The best order of 8 unequal screened charges in a linear harmonic trap

8 classical particles move on the x axis: 3 of kind A (charge q = 1, trap energy 0.5x²), 1 of kind B (charge q = 3, trap energy 1.5x²), 2 of kind C (charge q = 4, trap energy 2x²) and 2 of kind D (charge q = 6, trap energy 3x²). A pair at distance r adds qq′ exp(−r)/r. Find the order in the ground state, and enclose its energy E₀.

Bounds, including the cost of other orders, are rounded outwards (lower ones down, upper ones up), and the closest rival's energy down and its slack up. Percentages come from the printed bounds.

Clusters first. Write each trap energy as kx²/2. The k total 26, so Lagrange's identity bounds the trap energy below by Σ_pairs kk′r²/52, and each pair can be minimized alone.
pair | number | energy | best r | minimum
AA | 3 | (1/52)r² + exp(−r)/r | 2.13 | 0.1430
AB | 3 | (3/52)r² + 3 exp(−r)/r | 2.13 | 0.4291
AC | 6 | (1/13)r² + 4 exp(−r)/r | 2.13 | 0.5722
AD | 6 | (3/26)r² + 6 exp(−r)/r | 2.13 | 0.8582
BC | 2 | (3/13)r² + 12 exp(−r)/r | 2.13 | 1.7165
BD | 2 | (9/26)r² + 18 exp(−r)/r | 2.13 | 2.5747
CC | 1 | (4/13)r² + 16 exp(−r)/r | 2.13 | 2.2886
CD | 4 | (6/13)r² + 24 exp(−r)/r | 2.13 | 3.4330
DD | 1 | (9/13)r² + 36 exp(−r)/r | 2.13 | 5.1494
So E₀ ≥ 40.05. The sum of a triple's three such pair energies has the minimum (certified as below) AAA 0.558 (×1), ABA 1.172 (×3), ACA 1.466 (×6), ADA 2.047 (×6), ACB 3.195 (×6), ADB 4.378 (×6), ACC 4.039 (×3), ADC 5.526 (×12), ADD 7.797 (×3), BCC 7.341 (×1), BDC 9.548 (×4), BDD 12.862 (×1), CDC 11.498 (×2), CDD 15.310 (×2). Each pair lies in 6 triples, and dividing the total by 6 gives E₀ ≥ 47.40. The 70 clusters of 4, divided by 15, give 54.40. The 56 clusters of 5, divided by 20, give 60.63.

In a fixed order each pair energy is convex in x′ − x, so it lies above its tangent at trial positions, a constant force qq′ e⁻ʳ(1 + r)/r². The particles then decouple. With G the net force on one from the others, minimizing kx²/2 − Gx gives E ≥ E_trial − Σ (kx − G)²/(2k) for that whole order. Take AACDDCBA at −3.48, −2.85, −2, −0.83, 0.39, 1.5, 2.51, 3.42. For each later particle, a row gives the distance, the pair energy and the force on that particle.
A₁ | 0.63, 0.84538, 2.187 | 1.48, 0.61524, 1.031 | 2.65, 0.15997, 0.22 | 3.87, 0.03234, 0.041 | 4.98, 0.00552, 0.007 | 5.99, 0.00125, 0.001 | 6.9, 0.00015, 0.0002
A₂ | 0.85, 2.01136, 4.378 | 2.02, 0.39403, 0.589 | 3.24, 0.07253, 0.095 | 4.35, 0.01187, 0.015 | 5.36, 0.00263, 0.003 | 6.27, 0.0003, 0.0003
C₃ | 1.17, 6.3665, 11.808 | 2.39, 0.92013, 1.305 | 3.5, 0.13805, 0.177 | 4.51, 0.02926, 0.036 | 5.42, 0.00327, 0.004
D₄ | 1.22, 8.71171, 15.852 | 2.33, 1.00219, 1.432 | 3.34, 0.19098, 0.248 | 4.25, 0.02014, 0.025
D₅ | 1.11, 7.1256, 13.545 | 2.12, 1.01914, 1.5 | 3.03, 0.09567, 0.127
C₆ | 1.01, 4.32735, 8.612 | 1.92, 0.30543, 0.465
B₇ | 0.91, 1.327, 2.785
particle | G | kx | slack
A₁ | −3.4872 | −3.48 | 2.6×10⁻⁵
A₂ | −2.8933 | −2.85 | 0.00094
C₃ | −7.921 | −8 | 0.00078
D₄ | −4.94 | −4.98 | 0.00013
D₅ | 2.121 | 2.34 | 0.0040
C₆ | 6.099 | 6 | 0.0012
B₇ | 7.615 | 7.53 | 0.0012
A₈ | 3.4065 | 3.42 | 9.1×10⁻⁵
The rows' pair energies sum to 1.65985 + 2.49272 + 7.45721 + 9.92502 + 8.24041 + 4.63278 + 1.327, and the trap adds 40.43780. The minimum for AACDDCBA is therefore in [76.1644, 76.1728].

trial for AACDDCBA | lower | upper | gap/E₀
equal spacing 1 from −3.7, matched to the equilibrium | 49 | 80 | 41%
equilibrium rounded to 0.1 | 75.49 | 76.23 | 0.97%
equilibrium rounded to 0.01 | 76.1644 | 76.1728 | 0.011%
equilibrium rounded to 0.001 | 76.172215 | 76.172228 | 1.7×10⁻⁵%
Measured from the final upper bound, the cluster bounds leave 47%, 38%, 29% and 20%.

The closest rival, AABDDCCA, taken at −3.52, −2.9, −2.14, −1.03, 0.19, 1.29, 2.35, 3.36, has the unbalanced forces −0.031, −0.007, 0.22, −0.264, 0.11, −0.192, 0.124, 0.001, so it can't go below its energy less its slack, 76.456 − 0.022 = 76.434. Certifying all 840 orders (up to reflection) at their equilibria, in interval arithmetic, took 2.0 s. The table has the lowest 14 and the highest two.
rank | order | spacings | E, at least
1 | AACDDCBA | 0.63, 0.85, 1.17, 1.22, 1.11, 1.01, 0.91 | 76.172224
2 | AABDDCCA | 0.62, 0.76, 1.10, 1.22, 1.10, 1.06, 1.01 | 76.455
3 | AACCDDBA | 0.63, 0.85, 1.02, 1.08, 1.23, 1.17, 0.92 | 76.460
4 | AABCDDCA | 0.62, 0.75, 0.96, 1.09, 1.23, 1.22, 1.02 | 76.527
5 | AACDDBCA | 0.63, 0.85, 1.17, 1.22, 1.02, 0.97, 1.01 | 76.641
6 | AACDCDBA | 0.63, 0.85, 1.16, 1.07, 1.09, 1.16, 0.92 | 76.653
7 | AABDCDCA | 0.62, 0.76, 1.10, 1.08, 1.08, 1.21, 1.02 | 76.821
8 | AACBDDCA | 0.62, 0.84, 0.93, 1.00, 1.22, 1.22, 1.02 | 76.863
9 | AAACDDCB | 0.61, 0.51, 0.76, 1.13, 1.22, 1.14, 1.09 | 76.867
10 | ABCDDACA | 0.91, 1.01, 1.11, 1.21, 0.82, 0.74, 1.00 | 76.895
11 | ABADDCCA | 0.90, 0.68, 0.83, 1.22, 1.10, 1.06, 1.01 | 76.906
12 | AADCDCBA | 0.64, 1.00, 1.12, 1.07, 1.11, 1.01, 0.91 | 76.981
13 | AACDDCAB | 0.63, 0.85, 1.17, 1.22, 1.11, 0.74, 0.72 | 76.996
14 | ABACDDCA | 0.89, 0.67, 0.70, 1.09, 1.22, 1.22, 1.02 | 77.051
839 | DCAABACD | 1.15, 0.60, 0.35, 0.52, 0.54, 0.61, 1.16 | 86.51
840 | DCAAABCD | 1.15, 0.59, 0.34, 0.34, 0.51, 0.83, 1.16 | 86.83
The first equilibrium's energy is at most 76.172225. So 76.172224 ≤ E₀ ≤ 76.172225, and the ground state is AACDDCBA. Any inequivalent order costs at least 0.28 more, about 0.37% of E₀.